A moment bootstrap for the ionic t–V model on the diamond chain at n = 1/3

Spinless fermions move on an infinite one-dimensional lattice with sites A, B and C in each cell. Each cell's bonds, with the far end's cell offset in brackets, are A–B, A–C, B–A(1), C–A(1). Coordination numbers are 4 for A, and 2 for B and C.

  H = Σ_bonds [−t T_ij + V n_i n_j] + Σ_sites ε n_i,

with T_ij = c†_i c_j + h.c. and n_i = c†_i c_i. Here t = 1 and V = 3; ε = 1 on A; ε = −1 on B and C. There are n = 1/3 fermions per site, or 1 per cell, and e is the ground-state energy per site. Which families of operators raise the lower bound on e most?

Bounds on e are rounded outwards (lower ones down, upper ones up), and a tiny safety margin can shift even round values. Gaps and percentages come from the rounded bounds.

For any operators O_a, the matrix ⟨O_a† O_b⟩ is positive semidefinite. The expectation values (moments) of a ground state averaged over the symmetries of H obey this. So the least energy of all symmetric moments that do, and that have the given density, is a lower bound, which a sum of squares certifies. Sites are named by position, so B1 is site B of cell 1. The equations of motion
  [c(A1), H] = −[c(B0) + c(C0) + c(B1) + c(C1)] + c(A1) + 3 [n(B0) + n(C0) + n(B1) + n(C1)] c(A1),
  [c(B0), H] = −[c(A0) + c(B0) + c(A1)] + 3 [n(A0) + n(A1)] c(B0)
suggest which O to try.

Positive density matrices on single bonds, kept throughout, give e ≥ −1.0001. At that optimum the amplitudes g = ⟨c†_i c_j⟩ around site A have Σg² = 4 × 0.333² ≈ 0.444, above Pauli's limit ⟨n⟩(1 − ⟨n⟩) = 0.333 × 0.667 ≈ 0.222. Operators are taken from windows: those of radius 0 to 15, counted in bonds, around the sites A0 B0 C0 A1 B1 C1 A2 B2 hold 8, 12, 15, 18, …, 51 and 54 sites. Taking as O every c_i and c†_i in the largest window gives −0.7091. With windows of radius 0, 1, 2, 3, 5, 8, 12 and 15 this bound is −0.7206, −0.7120, −0.7101, −0.7095, −0.7091, −0.7091, −0.7091 and −0.7091.

Upper bounds come from trial states. Uncorrelated sites, filled at random so as to minimize just the on-site terms, have energy −1/3. A Hartree–Fock state in a quadrupled cell (densities that differ by up to 0.79 on equivalent sites) gives e ≤ −0.5763. A matrix-product state of bond dimension 16 gives e ≤ −0.5847. A gap is the distance from a lower bound to −0.5847, relative to the energy −1/3 + 0.5847 ≈ 0.2514 gained over the uncorrelated sites.

Each round now tries every remaining family and keeps the best. One-site operators fill the window of radius 7, and the others that of radius 6, which has 34 bonds. Here a pair i, j is a bond; a triple i, j, k is any three connected sites; ñ_i = n_i − ½. Adjoints are included. The 7-site ρ is the density matrix of the sites A0 B0 C0 A1 B1 C1 A2. A ground state also has ⟨[H, O]⟩ = 0, which is tried for number-conserving O of low degree whose equation needs no new moments. Each entry is the rise of the rounded lower bound, in percent of the distance 0.1244 from −0.7091 to the upper bound, and 0 stands for anything under 0.05.
family | new moments at first | round 1 | round 2 | round 3
{n_i, c†_i c_j} | 182 | 0 | 0.1 | 0
c_i c_j | 49 | 0.2 | 0 | 0
ñ_i c_j | 311 | 51.5 | 6.8 | kept
ñ_i ñ_j | 49 | 0 | 0 | 0
c_i c_j c_k | 196 | 0 | 0 | 0
7-site ρ | 493 | 73.9 | kept | kept
⟨[H, O]⟩ = 0 | 0 | no equations | 0.6 | 0.2
Once 7-site ρ is in, the gain from ⟨[H, O]⟩ = 0 grows from 0% to 0.6%. Most of what ñ_i c_j offered in round 1 is also supplied by 7-site ρ.

In the ladder each row adds to those above it. The last columns are some uncertified means at one optimum. Sums and limits use their unrounded values.
added | moments | largest matrix | seconds for this solve alone | lower bound | gap | n_i on A | n_i on B and C | T_ij | n_i n_j | Σg² | Pauli's limit
bonds only | 4 | 2 | <0.1 | −1.0001 | 165% | 0.333 | 0.333 | 0.667 | 0.000 | 0.444 | 0.222
c_i | 73 | 54 | 0.1 | −0.7091 | 49% | 0.232 | 0.384 | 0.398 | 0.000 | 0.158 | 0.178
7-site ρ | 566 | 54 | 1 | −0.6172 | 13% | 0.172 | 0.414 | 0.332 | 0.011 | 0.110 | 0.143
ñ_i c_j | 836 | 122 | 2 | −0.6088 | 9.6% | 0.163 | 0.419 | 0.322 | 0.011 | 0.104 | 0.136
⟨[H, O]⟩ = 0 | 836 | 122 | 2 | −0.6085 | 9.5% | 0.161 | 0.419 | 0.322 | 0.012 | 0.104 | 0.135
all the others at once | 1312 | 133 | 4 | −0.6084 | 9.4% | 0.161 | 0.419 | 0.322 | 0.012 | 0.103 | 0.135

From the bound −0.6085 after round 3, leaving out 7-site ρ costs 0.0361; c_i costs 0.0135; ñ_i c_j costs 0.0079; ⟨[H, O]⟩ = 0 costs 0.0003.

The gap 0.0237 of the best bound splits among the terms of H by the difference of their uncertified means:
term | coefficient per site | mean in the bound | in the best trial state | part of the gap
n_i on A | 1/3 | 0.16102 | 0.13961 | −0.007
n_i on B and C | −2/3 | 0.41949 | 0.43020 | −0.007
T_ij | −4/3 | 0.32168 | 0.30054 | 0.028
n_i n_j | 4 | 0.01163 | 0.01405 | 0.010

Result: −0.6084 ≤ e ≤ −0.5847, a gap of 9.4%. The best mean-field energy found, −0.5763, is too high by 0.0084 to 0.0321.